Two-electron density-matrix bounds for CNS⁻, (10e, 9o)

The model geometry is linear, with these bond lengths in Å: C–N 1.18; N–S 1.66. H is the Coulomb Hamiltonian of 10 electrons in the 9 natural orbitals of a ¹A₁ CASSCF/cc-pVDZ solution, with 10 inner orbitals (6 a₁, 2 b₁, 2 b₂) kept full. This finite model is defined by its integrals in double precision, and its lower bounds say nothing about the continuum.

Orbitals (C2v labels; main atomic weights):
1 (a₁): σ(C–N); C 2s 76%, N 2s 10%
2 (a₁): σ(C–N); C 2p 52%, N 2s 30%
3 (a₁): σ(N–S); N 2p 42%, S 3p 34%
4 (b₁), 5 (b₂): π(C–N); N 2p 62%, C 2p 37%
6 (b₁), 7 (b₂): π*(C–N); C 2p 59%, N 2p 34%
8 (a₁): σ*(N–S); S 3p 49%, N 2s 24%
9 (a₁): σ*(C–N); C 2p 31%, N 2p 28%, C 2s 20%

The determinant Φ with occupations |222220000⟩ lies at −489.8321 hartree. E is H's lowest singlet eigenvalue, in millihartree (mEh) from there, and −E will be called the correlation energy. How closely does each positivity condition bound E, and what does it forbid?

Energy bounds are rounded outwards (lower ones down, upper ones up). The gaps and percentages that follow come from the printed numbers, and are rounded down where marked ≥.

⟨H⟩ is linear in the one- and two-electron density matrices (the moments), so its minimum under conditions that every state obeys is a lower bound, here certified in interval arithmetic. The minimizing moments are called the optimum. With annihilators a, occupations n = a†a and their total N, ⟨B†B⟩ ≥ 0 for any linear combination B of monomials aa (D), a†a† (Q) or a†a (G). For aaa (T1) or a†aa (T2), the three-electron terms cancel in ⟨B†B + BB†⟩ ≥ 0. The moments are spin-invariant, and obey the sum rules ⟨X(N − 10)⟩ = ⟨XS_z⟩ = 0 for X = 1 or a†a. So the 10 electrons form 15 singlet and 30 triplet pairs, and the 8 holes 10 and 18. The 570 distinct moments fill blocks of these sizes.
operators | A₁ | A₂ | B₁ | B₂
D, Q, spin 0 | 21 | 4 | 10 | 10
D, Q, spin 1 | 12 | 4 | 10 | 10
G, spin 0 | 33 | 8 | 20 | 20
G, spin 1 | 33 | 8 | 20 | 20
T1, spin 1/2 | 80 | 40 | 60 | 60
T1, spin 3/2 | 20 | 20 | 22 | 22
T2, spin 1/2 | 245 | 120 | 182 | 182
T2, spin 3/2 | 100 | 60 | 82 | 82

H couples Φ by V = 242 mEh to a function with occupations |222111100⟩ that lies Δ = 1301 above it, so those two alone reach about Δ/2 − √(V² + Δ²/4) = −44. Full CI (1,436 ¹A₁ functions) gives a state Ψ with the leading weights |222220000⟩ 0.927, |222111100⟩ 0.015, |222022000⟩ 0.012, |222200200⟩ 0.012, |220220020⟩ 0.0047, |212121001⟩ 0.0032 and occupations 1.993, 1.982, 1.977, 1.948, 1.948, 0.056, 0.056, 0.023, 0.018. Ψ proves E ≤ −149.702 and is numerically exact, so a lower bound's gap to that is its own slack. Among cheaper upper bounds, CISD (78 functions) gives −138.3, CISDT (298 functions) gives −139.3 and CISDTQ (751 functions) gives −149.29.

In the ladder, Pauli caps each spin orbital at one electron. An eigenvalue is the least value of a condition's mean square over B with coefficients of norm 1, and the last column has those below −10⁻⁵ of the next two conditions, at each optimum.
conditions | E ≥ | gap | gap over −E | seconds | eigenvalues
D | −7463 | 7313.298 | 4885% | 0.1 | Q −3.7, G −19
D+Pauli | −5414 | 5264.298 | 3517% | 0.1 | Q −1.0, G −6.2
DQ | −1186 | 1036.298 | 692% | 0.1 | G −2.0, T1 −0.35
DG | −186.0 | 36.298 | 24% | 0.2 | Q −0.054, T1 −0.049
DQG | −168.18 | 18.478 | 12% | 0.3 | T1 −0.0083, T2 −0.011
DQG+T1 | −157.67 | 7.968 | 5.3% | 0.5 | T2 −0.0028
DQG+T2 | −150.559 | 0.857 | 0.57% | 3.2 | –
DQG+T1+T2 | −150.559 | 0.857 | 0.57% | 3.7 | –

D alone lets orbital 3 [σ(N–S)] hold 4.25 electrons, and Pauli closes 28% of the D gap.

The D+Pauli optimum violates Q, for example on orbital 1 [σ(C–N)]. For B = a†₁↑a†₁↓, B†B = (1−n₁↑)(1−n₁↓) = 1 − n₁↑ − n₁↓ + n₁↑n₁↓ has the mean 0.002 in Ψ, but −0.683 in that optimum. In all, Q closes 80% of the D+Pauli gap. Imposing this inequality alone gives E ≥ −5332, or 1.9% of the gain from Q.

The DQ optimum violates G, for example on orbitals 4, 5 [π(C–N)] and 6, 7 [π*(C–N)]. Take B₁ = a†₇↓a₅↓, B₂ = a†₆↑a₄↑ and B₃ = a†₅↑a₇↑.
rounded mean of | Ψ | DQ
B₁†B₁ = n₅↓(1−n₇↓) = n₅↓ − n₅↓n₇↓ | 0.970 | 0.762
B₂†B₂ = n₄↑(1−n₆↑) = n₄↑ − n₄↑n₆↑ | 0.970 | 0.762
B₃†B₃ = (1−n₅↑)n₇↑ = n₇↑ − n₅↑n₇↑ | 0.024 | 0.170
B₁†B₂ = a†₅↓a₇↓a†₆↑a₄↑ = −a†₅↓a†₆↑a₇↓a₄↑ | 0.013 | 0.002
B₁†B₃ = a†₅↓a₇↓a†₅↑a₇↑ = a†₅↑a†₅↓a₇↓a₇↑ | −0.110 | −0.426
B₂†B₃ = a†₄↑a₆↑a†₅↑a₇↑ = a†₄↑a†₅↑a₇↑a₆↑ | −0.046 | −0.432
For B = B₁ + B₂ + 2B₃, the last column gives ⟨B†B⟩ = 0.762 + 0.762 + 4×0.170 + 2×0.002 − 4×0.426 − 4×0.432 = −1.224, against 1.438 in Ψ. In all, G closes 98% of the DQ gap. Imposing this 3×3 block alone gives E ≥ −1166, or 2.0% of the gain from G. All of G on these 4 orbitals gives E ≥ −1025, or 16% of that gain.

The DG optimum violates Q, for example on orbitals 1 [σ(C–N)], 4 [π(C–N)] and 6 [π*(C–N)]. Take B₁ = a†₆↑a†₆↓, B₂ = a†₄↑a†₄↓ and B₃ = a†₁↑a†₁↓.
rounded mean of | Ψ | DG
B₁†B₁ = (1−n₆↑)(1−n₆↓) = 1 − n₆↑ − n₆↓ + n₆↑n₆↓ | 0.959 | 0.957
B₂†B₂ = (1−n₄↑)(1−n₄↓) = 1 − n₄↑ − n₄↓ + n₄↑n₄↓ | 0.014 | 0.013
B₃†B₃ = (1−n₁↑)(1−n₁↓) = 1 − n₁↑ − n₁↓ + n₁↑n₁↓ | 0.002 | 0.005
B₁†B₂ = a₆↓a₆↑a†₄↑a†₄↓ = a†₄↑a†₄↓a₆↓a₆↑ | −0.110 | −0.129
B₁†B₃ = a₆↓a₆↑a†₁↑a†₁↓ = a†₁↑a†₁↓a₆↓a₆↑ | −0.031 | −0.089
B₂†B₃ = a₄↓a₄↑a†₁↑a†₁↓ = a†₁↑a†₁↓a₄↓a₄↑ | 0.004 | 0.000
For B = B₁ + 3B₂ + 3B₃, the last column gives ⟨B†B⟩ = 0.957 + 9×0.013 + 9×0.005 − 6×0.129 − 6×0.089 + 18×0.000 = −0.189, against 0.329 in Ψ. In all, Q closes 49% of the DG gap. Imposing this 3×3 block alone gives E ≥ −185.2, or 4.5% of the gain from Q. All of Q on these 3 orbitals gives E ≥ −184.9, or 6.2% of that gain.

The DQG optimum violates T1, for example on orbitals 2 [σ(C–N)], 3 [σ(N–S)], 8 [σ*(N–S)] and 9 [σ*(C–N)]. Take B₁ = a₉↑a₈↓a₂↑ and B₂ = a₉↑a₈↓a₃↑ (braces are anticommutators).
rounded mean of | Ψ | DQG
{B₁†, B₁} = n₂↑n₈↓n₉↑ + (1−n₂↑)(1−n₈↓)(1−n₉↑) = 1 − n₂↑ − n₈↓ − n₉↑ + n₂↑n₈↓ + n₂↑n₉↑ + n₈↓n₉↑ | 0.0038 | 0.0030
{B₂†, B₂} = n₃↑n₈↓n₉↑ + (1−n₃↑)(1−n₈↓)(1−n₉↑) | 0.0034 | 0.0011
{B₁†, B₂} = [n₈↓n₉↑ − (1−n₈↓)(1−n₉↑)]a†₂↑a₃↑ = −(1 − n₈↓ − n₉↑)a†₂↑a₃↑ | −0.0028 | −0.0033
In the last column the cross term's size exceeds the Cauchy–Schwarz limit √(0.0030×0.0011) = 0.0018. For B = B₁ + B₂, ⟨B†B + BB†⟩ = 0.0030 + 0.0011 − 2×0.0033 = −0.0025, against 0.0016 in Ψ. In all, T1 closes 57% of the DQG gap. Imposing this 2×2 block alone gives E ≥ −168.01, or 1.6% of the gain from T1. All of T1 on these 4 orbitals gives E ≥ −166.80, or 13% of that gain.

The DQG optimum violates T2, for example on orbitals 2 [σ(C–N)], 3 [σ(N–S)] and 9 [σ*(C–N)]. Take B₁ = a†₃↓a₉↑a₂↑ and B₂ = a†₃↓a₉↑a₃↑.
rounded mean of | Ψ | DQG
{B₁†, B₁} = n₂↑(1−n₃↓)n₉↑ + (1−n₂↑)n₃↓(1−n₉↑) = n₃↓ − n₂↑n₃↓ + n₂↑n₉↑ − n₃↓n₉↑ | 0.0042 | 0.0031
{B₂†, B₂} = n₃↑(1−n₃↓)n₉↑ + (1−n₃↑)n₃↓(1−n₉↑) | 0.0031 | 0.0008
{B₁†, B₂} = [(1−n₃↓)n₉↑ − n₃↓(1−n₉↑)]a†₂↑a₃↑ = −(n₃↓ − n₉↑)a†₂↑a₃↑ | −0.0030 | −0.0029
In the last column the cross term's size exceeds the Cauchy–Schwarz limit √(0.0031×0.0008) = 0.0016. For B = B₁ + B₂, ⟨B†B + BB†⟩ = 0.0031 + 0.0008 − 2×0.0029 = −0.0019, against 0.0013 in Ψ. In all, T2 closes 95% of the DQG gap. Imposing this 2×2 block alone gives E ≥ −168.08, or 0.6% of the gain from T2. All of T2 on these 3 orbitals gives E ≥ −167.91, or 1.5% of that gain.

The DQG+T1 optimum violates T2, for example on orbitals 1 [σ(C–N)], 4, 5 [π(C–N)] and 6, 7 [π*(C–N)]. Take B₁ = a†₁↓a₇↑a₆↑, B₂ = a†₄↓a₅↑a₁↑, B₃ = a†₅↓a₄↑a₁↑ and B₄ = a†₁↓a₅↑a₄↑, with {B₁†, B₂} = {B₁†, B₃} = 0.
rounded mean of | Ψ | DQG+T1
{B₁†, B₁} = (1−n₁↓)n₆↑n₇↑ + n₁↓(1−n₆↑)(1−n₇↑) = n₁↓ − n₁↓n₆↑ − n₁↓n₇↑ + n₆↑n₇↑ | 0.94669 | 0.94249
{B₂†, B₂} = n₁↑(1−n₄↓)n₅↑ + (1−n₁↑)n₄↓(1−n₅↑) | 0.01896 | 0.02084
{B₃†, B₃} = n₁↑n₄↑(1−n₅↓) + (1−n₁↑)(1−n₄↑)n₅↓ | 0.01896 | 0.02084
{B₄†, B₄} = (1−n₁↓)n₄↑n₅↑ + n₁↓(1−n₄↑)(1−n₅↑) | 0.00600 | 0.00480
{B₁†, B₄} = [(1−n₁↓) + n₁↓]a†₆↑a†₇↑a₅↑a₄↑ = a†₆↑a†₇↑a₅↑a₄↑ | −0.04600 | −0.05051
{B₂†, B₃} = −[n₁↑ + (1−n₁↑)]a†₅↑a†₅↓a₄↓a₄↑ = −a†₅↑a†₅↓a₄↓a₄↑ | −0.00273 | −0.00277
{B₂†, B₄} = −[n₅↑ + (1−n₅↑)]a†₁↑a†₁↓a₄↓a₄↑ = −a†₁↑a†₁↓a₄↓a₄↑ | −0.00404 | −0.00519
{B₃†, B₄} = [n₄↑ + (1−n₄↑)]a†₁↑a†₁↓a₅↓a₅↑ = a†₁↑a†₁↓a₅↓a₅↑ | 0.00404 | 0.00519
For B = B₁ + 4B₂ − 4B₃ + 17B₄, the last column gives ⟨B†B + BB†⟩ = 0.94249 + 16×0.02084 + 16×0.02084 + 289×0.00480 − 34×0.05051 + 32×0.00277 − 136×0.00519 − 136×0.00519 = −0.04381, against 0.71189 in Ψ. In all, T2 closes 89% of the DQG+T1 gap. Imposing this 4×4 block alone gains next to nothing. All of T2 on these 5 orbitals gives E ≥ −157.65, or 0.3% of the gain from T2.

The optima's moments, here and above, are uncertified. In this selection, n with no arrow counts both spins, and S is an orbital's spin.
rounded mean of | Ψ | DQG+T1+T2 | DQG+T1 | DQG | DQ
n₁ | 1.993 | 1.993 | 1.991 | 1.988 | 1.565
n₂ | 1.982 | 1.982 | 1.980 | 1.977 | 1.637
n₃ | 1.977 | 1.976 | 1.975 | 1.972 | 1.774
n₄, n₅ | 1.948 | 1.946 | 1.942 | 1.939 | 1.599
n₆, n₇ | 0.056 | 0.057 | 0.062 | 0.068 | 0.415
n₈ | 0.023 | 0.023 | 0.027 | 0.030 | 0.627
n₉ | 0.018 | 0.018 | 0.019 | 0.021 | 0.370
a†₆↑a†₆↓a₄↓a₄↑ | −0.110 | −0.111 | −0.114 | −0.113 | −0.426
a†₈↑a†₈↓a₃↓a₃↑ | −0.070 | −0.071 | −0.075 | −0.089 | −0.107
a†₉↑a†₉↓a₂↓a₂↑ | −0.033 | −0.034 | −0.040 | −0.058 | −0.111
S₄·S₆ | −0.014 | −0.014 | −0.015 | −0.014 | 0.019
S₄·S₅ | −0.006 | −0.006 | −0.007 | −0.012 | 0.030

So −150.559 ≤ E ≤ −149.702. CISD provably holds at least 138.3/168.18 ≥ 82.2% of the correlation energy by DQG, and 138.3/150.559 ≥ 91.8% by DQG+T1+T2.